The bottom of a frustrated band on an infinite decorated chain of four sites per cell

The operator cᵢ† puts a particle on site i. H is the sum of h over all shifts of the site numbers by multiples of 4. Enclose the lowest one-particle energy E₀ for
  (a) h = (−c₁†c₃ − c₁†c₆ + c₂†c₃ − c₂†c₄ − 2c₃†c₇ + c₃†c₈ + c₄†c₆ + h.c.) + c₁†c₁ + c₂†c₂ + c₃†c₃ + c₄†c₄
  (b) h = (c₁†c₃ + c₁†c₆ − c₂†c₃ − c₂†c₄ + c₃†c₇ − 2c₃†c₈ − 2c₄†c₆ + h.c.) + 2c₁†c₁ + c₂†c₂ + c₃†c₃ + 2c₄†c₄
  (c) h = (−2c₁†c₃ − 2c₁†c₆ − c₂†c₃ − 2c₂†c₄ − c₃†c₇ + c₃†c₈ − 2c₄†c₆ + h.c.) + 2c₁†c₁ + 2c₂†c₂ + 2c₃†c₃ + 2c₄†c₄
  (d) h = (2c₁†c₃ + 2c₁†c₆ + c₂†c₃ − c₂†c₄ + c₃†c₇ + 2c₃†c₈ + 2c₄†c₆ + h.c.) − c₁†c₁ + 2c₂†c₂ + 2c₃†c₃ + 2c₄†c₄

Bounds are rounded outwards (lower ones down, upper ones up). Percentages come from the rounded numbers as printed.

(a) For amplitudes that gain a phase z = exp(ik) per cell, H becomes
  [1, −z, −1, 0]
  [−z⁻¹, 1, 1, −1 + z⁻¹]
  [−1, 1, 1 − 2z − 2z⁻¹, z]
  [0, −1 + z, z⁻¹, 1]
Making every hopping negative can only lower E₀, as replacing ψ by |ψ| shows. The least ratio Hψ/ψ of any positive ψ is then a lower bound (Barta). With all hoppings negative and z = 1, (2, 3, 7, 3) goes to (−8, −12, −29, −10), so E₀ ≥ −29/7 ≥ −4.15.

With the true signs, and x = cos k in [−1, 1], the leading minors of H + 3.6 are
  4.6
  20.16
  −78.64x + 83.536 ≥ 4.896, least at x = 1
  −18.4x² − 295.824x + 316.5856 ≥ 2.3616, least at x = 1
The last is never negative and the others are positive, so by Sylvester's criterion E₀ ≥ −3.6. But det(H + 3.5) = −18x² − 274x + 284.5625 is −7.4375 at x = 1, so a level lies below −3.5.

Hence −3.6 ≤ E₀ ≤ −3.5, a gap of 2.2% of the upper bound's depth below the spectrum's mean (at 1). Numerically (uncertified) E₀ ≈ −3.5771, so the upper bound has 77% of the slack.

(b) Now H(z) is
  [2, z, 1, 0]
  [z⁻¹, 1, −1, −1 − 2z⁻¹]
  [1, −1, 1 + z + z⁻¹, −2z]
  [0, −1 − 2z, −2z⁻¹, 2]
With all hoppings negative and z = 1, (3, 7, 9, 7) goes to (−10, −26, −33, −25), so E₀ ≥ −26/7 ≥ −3.72.

With the true signs, the leading minors of H + 2.6 are
  4.6
  15.56
  29.12x + 47.816 ≥ 18.696, least at x = −1
  −110.4x² − 0.688x + 112.7136 ≥ 1.6256, least at x = 1
So E₀ ≥ −2.6. But det(H + 2.5) = −108x² − 6.25x + 95.5625 is −18.6875 at x = 1, so a level lies below −2.5.

Hence −2.6 ≤ E₀ ≤ −2.5, a gap of 2.5% of the upper bound's depth below the spectrum's mean (at 3/2). Numerically E₀ ≈ −2.5924, so the upper bound has 92% of the slack.

(c) Now H(z) is
  [2, −2z, −2, 0]
  [−2z⁻¹, 2, −1, −2 − 2z⁻¹]
  [−2, −1, 2 − z − z⁻¹, z]
  [0, −2 − 2z, z⁻¹, 2]
With all hoppings negative and z = 1, (6, 9, 8, 8) goes to (−22, −34, −29, −28), so E₀ ≥ −34/9 ≥ −3.78.

With the true signs, the leading minors of H + 2.8 are
  4.8
  19.04
  −46.08x + 67.392 ≥ 21.312, least at x = 1
  115.2x² − 261.504x + 148.9216 ≥ 2.6176, least at x = 1
So E₀ ≥ −2.8. But det(H + 2.7) = 112.8x² − 242.366x + 123.5481 is −6.0179 at x = 1, so a level lies below −2.7.

Hence −2.8 ≤ E₀ ≤ −2.7, a gap of 2.1% of the upper bound's depth below the spectrum's mean (at 2). Numerically E₀ ≈ −2.7716, so the upper bound has 72% of the slack.

(d) Now H(z) is
  [−1, 2z, 2, 0]
  [2z⁻¹, 2, 1, −1 + 2z⁻¹]
  [2, 1, 2 + z + z⁻¹, 2z]
  [0, −1 + 2z, 2z⁻¹, 2]
With all hoppings negative and z = 1, (9, 7, 9, 6) goes to (−41, −31, −37, −27), so E₀ ≥ −41/9 ≥ −4.56.

With the true signs, the leading minors of H + 3.5 are
  2.5
  9.75
  27.5x + 29.125 ≥ 1.625, least at x = −1
  60x² + 123.25x + 68.4375 ≥ 5.1875, least at x = −1
So E₀ ≥ −3.5. But det(H + 3.4) = 57.6x² + 110.208x + 47.8336 is −4.7744 at x = −1, so a level lies below −3.4.

Hence −3.5 ≤ E₀ ≤ −3.4, a gap of 2.2% of the upper bound's depth below the spectrum's mean (at 5/4). Numerically E₀ ≈ −3.4500, so the lower bound has 50% of the slack.